Building the Kantorovich potential of three atoms on 6 sites of a diamond lattice

A finite lattice model has three atoms, at most one per site. With coordinates in units of 1/√3, the sites are A (2,0,0), B (1,1,1), C (0,0,2), D (2,2,2), E (3,1,3), F (1,3,3). The soft-core pair energy 200/(1 + r⁶/64) is rounded to w = 197, 154, 113, 40 at squared distances r² = 1, 8/3, 11/3, 19/3. The mean occupations are ρ = A 0.3, B 0.8, C 0.8, D 0.2, E 0.3, F 0.6. A plan is a mixture of configurations (lists of occupied sites) with these means, and V is the least mean repulsion of any plan. No quantum state with these occupations has less.

The pair energies are
    B   C   D   E   F
A 197 154 154 113  40
B     197 197 154 154
C         154 113 113
D             197 197
E                 154

Given any potential u on the sites, call a configuration's repulsion minus its sum of u its net energy. If c is the lowest of the 20 net energies, averaging gives V ≥ c + Σ u_i ρ_i. Start from the potential of ρ less the one unit of charge nearest the site (its own first), rounded: u = A 232, B 355, C 297, D 347, E 263, F 241. The lowest is ACF, with c = 307 − 232 − 297 − 241 = −463, so V ≥ −463 + 884.1 = 421.1.

If every lowest configuration has at most k atoms in a set S, but ρ(S) > k, raising u on S by δ gains δ(ρ(S) − k), until a fuller configuration ties. Each step scans many sets for an S with a large gain. It lists the configurations that are lowest, then one that ties with them soonest and its present net energy.
1. S = BDEF has ρ = 1.9 but gets 1 from ACF. BCD has 2 there, at 548 − 355 − 297 − 347 = −451, so δ = 12. Now u = (232, 367, 297, 359, 275, 253), c = −475, V ≥ 431.9.
2. S = BF has ρ = 1.4 but gets 1 from ACF, BCD, BCE. ABF has 2 there, at 391 − 232 − 367 − 253 = −461, so δ = 14. Now u = (232, 381, 297, 359, 275, 267), c = −489, V ≥ 437.5.
3. S = DEF has ρ = 1.1 but gets 1 from ABF, ACF, BCD, BCE. ADF has 2 there, at 391 − 232 − 359 − 267 = −467, so δ = 22. Now u = (232, 381, 297, 381, 297, 289), c = −511, V ≥ 439.7.
4. S = BCF has ρ = 2.2 but gets at most 2 from ABF, ACF, ADF, AEF, BCD, BCE, BDE, CDE. BCF has 3 there, at 464 − 381 − 297 − 289 = −503, so δ = 8. Now u = (232, 389, 305, 381, 297, 297), c = −527, V ≥ 441.3.
5. S = DEF has ρ = 1.1 but gets 1 from ABF, ACF, BCD, BCE, BCF. BEF has 2 there, at 462 − 389 − 297 − 297 = −521, so δ = 6. Now u = (232, 389, 305, 387, 303, 303), c = −533, V ≥ 441.9.

The lowest configurations can now be mixed into ρ, and such a plan attains the bound:
probability | configuration | repulsion | sum of u
0.2 | ACF | 154 + 40 + 113 = 307 | 840
0.2 | BCD | 197 + 197 + 154 = 548 | 1081
0.2 | BCE | 197 + 154 + 113 = 464 | 997
0.2 | BCF | 197 + 154 + 113 = 464 | 997
0.1 | ABF | 197 + 40 + 154 = 391 | 924
0.1 | BEF | 154 + 154 + 154 = 462 | 995
Hence V = 0.2·307 + 0.2·548 + 0.2·464 + 0.2·464 + 0.1·391 + 0.1·462 = 441.9, which is 106.61 below the mean field, Σ_{i<j} w_ij ρ_i ρ_j = 548.51. Relative to that 106.61, the gap was 20% initially, 9.4% after step 1, 2.1% after step 3 and 0.56% after step 4.